Free energy of the spin-½ Heisenberg model on the medial trellis lattice with two types of bond at T = 5

The infinite medial trellis lattice has sites A to E in each cell (x,y). With a bare letter meaning cell 0, the bonds of type 1 are the translates of A–B, A–B(1,0), A–D(1,−1), A–E(0,−1), B–C, B–C(−1,0), C–D and C–E; those of type 2 are the translates of D–E and D–E(−1,0). Each site has Pauli matrices σ = (X, Y, Z), and H is the sum of σᵢ·σⱼ over bonds of type 1 and −(1/2) σᵢ·σⱼ over bonds of type 2. Bound f = −T ln tr e^(−H/T) per site.

Bounds are rounded outwards (lower ones down, upper ones up). Gaps and their scale Δ come from the printed numbers, and Δ is rounded up.

Cover the lattice with copies of a tile of N sites. The product of their Gibbs states gives Nf ≤ −T ln tr e^(−H_tile/T) + ⟨cut bonds⟩ (Gibbs–Bogoliubov). For a lower bound, put bonds related by H's symmetries in one class, and divide each coupling in the tile by the share of its class that the tiles keep. H is then the mean of that tiling's symmetric images, and as f is concave in H, Nf is at least the scaled tile's free energy.

The tile 1 = A, 2 = B, 3 = C, 4 = D, 5 = E has these levels.
total spin 1/2: the characteristic polynomial has the factor 8E³ + 76E² + 70E − 239, and the levels are −7.919, −2.888, −5/2, 1.306, 3/2
total spin 3/2: the characteristic polynomial has the factor 8E³ + 28E² − 74E − 107, and the levels are −4.840, −1.122, 2.462, 7/2
total spin 5/2: 7/2
With them unrounded, the trace is 2e^(1.58) + 4e^(0.97) + 2e^(0.58) + 2e^(1/2) + 4e^(0.22) + … ≈ 42.58, and the cut bonds average zero, so f ≤ −3.7513. Scaling 1–2, 2–3, 3–4, 3–5, 4–5 by 2 makes the trace 2e^(3.17) + 4e^(1.94) + 2e^(1.16) + 2e^(1) + 4e^(0.45) + … ≈ 99.51, so f ≥ −4.6003.

These are the bounds from the tiles found to keep the most squared coupling, with times that leave out that search.
N | bonds kept | f ≥ | f ≤ | time
5 | 5 of 10 | −4.6003 | −3.7513 | 0.02 s
10 | 14 of 20 | −4.2869 | −3.8572 | 0.2 s

Now order the sites by y, then x, then letter. Give each a shield, a few earlier sites, and let h be its bonds to earlier sites. By strong subadditivity, f is at least the mean over sites of ⟨h⟩ − T[S(site and shield) − S(shield)]. Each term alone is at least −T ln λmax(R), where R is e^(−h/T) traced over the site.
A has the earlier neighbours D(1,−1), E(0,−1), and R has eigenvalues 2.000, 2.377 (×3). Its shield then grows by A(−1,0), C(−1,0), D(2,−1), E(1,−1).
B has the earlier neighbours A, C(−1,0), A(−1,0), and R has eigenvalues 2.139 (×4), 2.725 (×4). Its shield then grows by E(−1,0), D(2,−1), E(1,−1).
C has the earlier neighbour B, and R = 2.139. Its shield then grows by A, E(−1,0), D(2,−1), E(1,−1), D(3,−1).
D has the earlier neighbours C, E(−1,0), and R has eigenvalues 2.126 (×3), 2.296. Its shield then grows by D(−1,0), E(−2,0), A, D(−2,0).
E has the earlier neighbours D, C, and R has eigenvalues 2.126 (×3), 2.296. Its shield then grows by E(−1,0), A, D(2,−1), E(1,−1).
So −ln(2.377 × 2.725 × 2.139 × 2.296 × 2.296) gives f ≥ −4.30. The Markov entropy decomposition instead minimizes that mean over density matrices that agree wherever their images under H's symmetries overlap, with shields grown to k sites. Its gap to the best tiling's f ≤ −3.8572 is given relative to Δ = 0.577, the most that the best lower bound lets f lie below −T ln 2.
k | unknown averages | f ≥ | gap/Δ | time
1 | 11 | −4.1644 | 53% | 0.3 s
2 | 11 | −4.1166 | 45% | 0.2 s
3 | 31 | −4.0847 | 39% | 0.3 s
4 | 116 | −4.0479 | 33% | 0.6 s
5 | 454 | −4.0439 | 32% | 2 s
6 | 1621 | −4.0427 | 32% | 21 s

These are some uncertified averages in the density matrices that attain those bounds.
average | k = 1 | k = 2 | k = 6
⟨XX⟩ on A, B | −0.307 | −0.273 | −0.226
⟨XX⟩ on A, D(1,−1) | −0.252 | −0.252 | −0.241
⟨XX⟩ on D, E | 0.147 | 0.147 | 0.118
⟨ZZ⟩ on A, C(−1,0) | 0.333 | 0.274 | 0.044
⟨ZZ⟩ on A, A(−1,0) | 0.333 | 0.274 | 0.046
⟨ZZ⟩ on C(−1,0), A(−1,0) | 0.333 | 0.105 | 0.072
⟨ZZ⟩ on C, E(−1,0) | −0.427 | −0.427 | −0.038

With translations as the only lattice symmetry, k = 4 gives −4.0529. For comparison, the high-temperature series −T ln 2 − (51/20)T⁻¹ − (43/20)T⁻² + (629/160)T⁻³ is no bound. It is set beside the bounds on f here.
T | k = 4 ≥ | tiles ≤ | series
20 | −13.996 | −13.954 | −13.995
10 | −7.207 | −7.120 | −7.204
5 | −4.048 | −3.857 | −4.030
5/2 | −2.918 | −2.493 | −2.845
5/4 | −2.783 | −2.081 | −2.270